Necessary and sufficient conditions for the finite-range well r³(1 − r³) to bind

In the continuum in three dimensions, H = −∇² − g v(r) (ħ = 1, mass ½), with v(r) = r³(1 − r³) for r < 1 and v = 0 beyond. For angular momenta ℓ = 0, 1, 2, 3, 4, 6 and 8, bound the coupling at which the first bound state appears.

Bounds and their coefficients are rounded outwards (lower bounds down, sufficient couplings up). The table of lower bounds and the errors come from the printed numbers.

With t = ln r and λ = ℓ + ½, a sector binds exactly when some w(t), which stands for √r times the radial function, has ∫(w′² + λ²w²) dt < g∫q w² dt, where q = r²v. Hölder's inequality and the sharp Sobolev inequality on the line then require g^p I(p) ≥ C(2λ)^(2p−1), with I(p) = ∫q^p dt and C = p^p Γ(p)²/((p − 1)^(p−1) Γ(2p)) (Glaser–Martin–Grosse–Thirring). p = 1 is Bargmann's condition.

I(1) = ∫₀¹ [r⁴ − r⁷] dr = 1/5 − 1/8 = 3/40 = 0.075, so g ≥ 80λ/3
I(5/4) ≈ 0.0423381, so g ≥ 32.357λ^(6/5)
I(3/2) ≈ 0.0245437, so g ≥ 30.238λ^(4/3)
I(2) = ∫₀¹ [r⁹ − 2r¹² + r¹⁵] dr = 1/10 − 2/13 + 1/16 = 9/1040 ≈ 0.00865385, so g ≥ 24.825λ^(3/2)
I(3) = ∫₀¹ [r¹⁴ − 3r¹⁷ + 3r²⁰ − r²³] dr = 1/15 − 1/6 + 1/7 − 1/24 = 1/840 ≈ 0.00119048, so g ≥ 18.219λ^(5/3)
I(4) = ∫₀¹ [r¹⁹ − 4r²² + 6r²⁵ − 4r²⁸ + r³¹] dr = 1/20 − 4/23 + 3/13 − 4/29 + 1/32 = 243/1387360 ≈ 0.000175153, so g ≥ 14.915λ^(7/4)
I(6) = ∫₀¹ [r²⁹ − 6r³² + 15r³⁵ − 20r³⁸ + 15r⁴¹ − 6r⁴⁴ + r⁴⁷] dr = 1/30 − 2/11 + 5/12 − 20/39 + 5/14 − 2/15 + 1/48 = 1/240240 ≈ 4.16250×10⁻⁶, so g ≥ 11.763λ^(11/6)
p → ∞ is Hardy's bound. q peaks at r ≈ 0.855, where dq/dr = 5r⁴ − 8r⁷ vanishes, and q ≤ 0.17133 gives g ≥ 5.8366λ².

The resulting lower bounds on g are:
ℓ | p = 1 | 5/4 | 3/2 | 2 | 3 | 4 | 6 | ∞
0 | 13.3 | 14.08 | 11.9 | 8.77 | 5.73 | 4.43 | 3.30 | 1.45
1 | 40.0 | 52.6 | 51.9 | 45.6 | 35.8 | 30.3 | 24.7 | 13.1
2 | 66.6 | 97.1 | 102.5 | 98.1 | 83.8 | 74.1 | 63.1 | 36.4
3 | 93.3 | 145 | 160.6 | 162.5 | 146 | 133 | 116 | 71.4
4 | 120 | 196 | 224 | 236.9 | 223 | 207 | 185 | 118
6 | 173 | 305 | 366 | 411 | 412 | 394 | 363 | 246
8 | 226 | 421 | 524 | 615 | 644 | 631 | 594 | 421

Martin's s-wave condition is g² ∫v dr ∫r²v dr ≥ 1. Here ∫v dr = 1/4 − 1/7 = 3/28 ≈ 0.107143 and ∫r²v dr = 1/6 − 1/9 = 1/18 ≈ 0.0555556, so g ≥ 12.9.

Any trial w gives a sufficient coupling, the left side's integral over the right's. Calogero's has a kink at r = R, and the Sobolev optimizers are smooth.
ℓ = 0: √min(r/R, R/r) with R = 0.77 gives 1/0.063866, or 15.66. √sech(ln(r/0.73)) gives (3π/8)/0.0731490, or 16.2.
ℓ = 1: min(r/R, R/r)^(3/2) with R = 0.79 gives 3/0.049072, or 61.2. √sech(3 ln(r/0.76)) gives (9π/8)/0.0643319, or 54.94.
ℓ = 2: min(r/R, R/r)^(5/2) with R = 0.8 gives 5/0.039680, or 127. √sech(5 ln(r/0.78)) gives (15π/8)/0.0553725, or 106.38.
ℓ = 3: min(r/R, R/r)^(7/2) with R = 0.81 gives 7/0.033192, or 211. sech(7 ln(r/0.78)/2) gives (28/3)/0.0545970, or 171.0.
ℓ = 4: min(r/R, R/r)^(9/2) with R = 0.81 gives 9/0.028444, or 317. sech(9 ln(r/0.79)/2) gives 12/0.0488821, or 245.5.
ℓ = 6: min(r/R, R/r)^(13/2) with R = 0.82 gives 13/0.022006, or 591. sech(13 ln(r/0.81)/2) gives (52/3)/0.0398812, or 434.7.
ℓ = 8: min(r/R, R/r)^(17/2) with R = 0.84 gives 17/0.017837, or 954. sech²(17 ln(r/0.8)/4) gives (136/5)/0.0409341, or 664.5.

A validated node count gives the true thresholds, and relative errors are measured from the middle of its interval. The table has them for the better upper bound and for the best finite p above. Its last columns share out the latter's loss, unless that is negligible, between the two inequalities, in the true state (uncertified).
ℓ | between | upper bound's error | p | its error | Hölder's share | Sobolev's
0 | 14.960 and 14.961 | 4.7% | 5/4 | 5.9% | 81% | 19%
1 | 54.305 and 54.306 | 1.2% | 5/4 | 3.1% | 80% | 20%
2 | 105.754 and 105.755 | 0.59% | 3/2 | 3.1% | 85% | 15%
3 | 169.01 and 169.02 | 1.2% | 2 | 3.9% | 81% | 19%
4 | 243.95 and 243.96 | 0.63% | 2 | 2.9% | 83% | 17%
6 | 428.55 and 428.56 | 1.4% | 3 | 3.9% | 72% | 28%
8 | 659.31 and 659.32 | 0.79% | 3 | 2.3% | 77% | 23%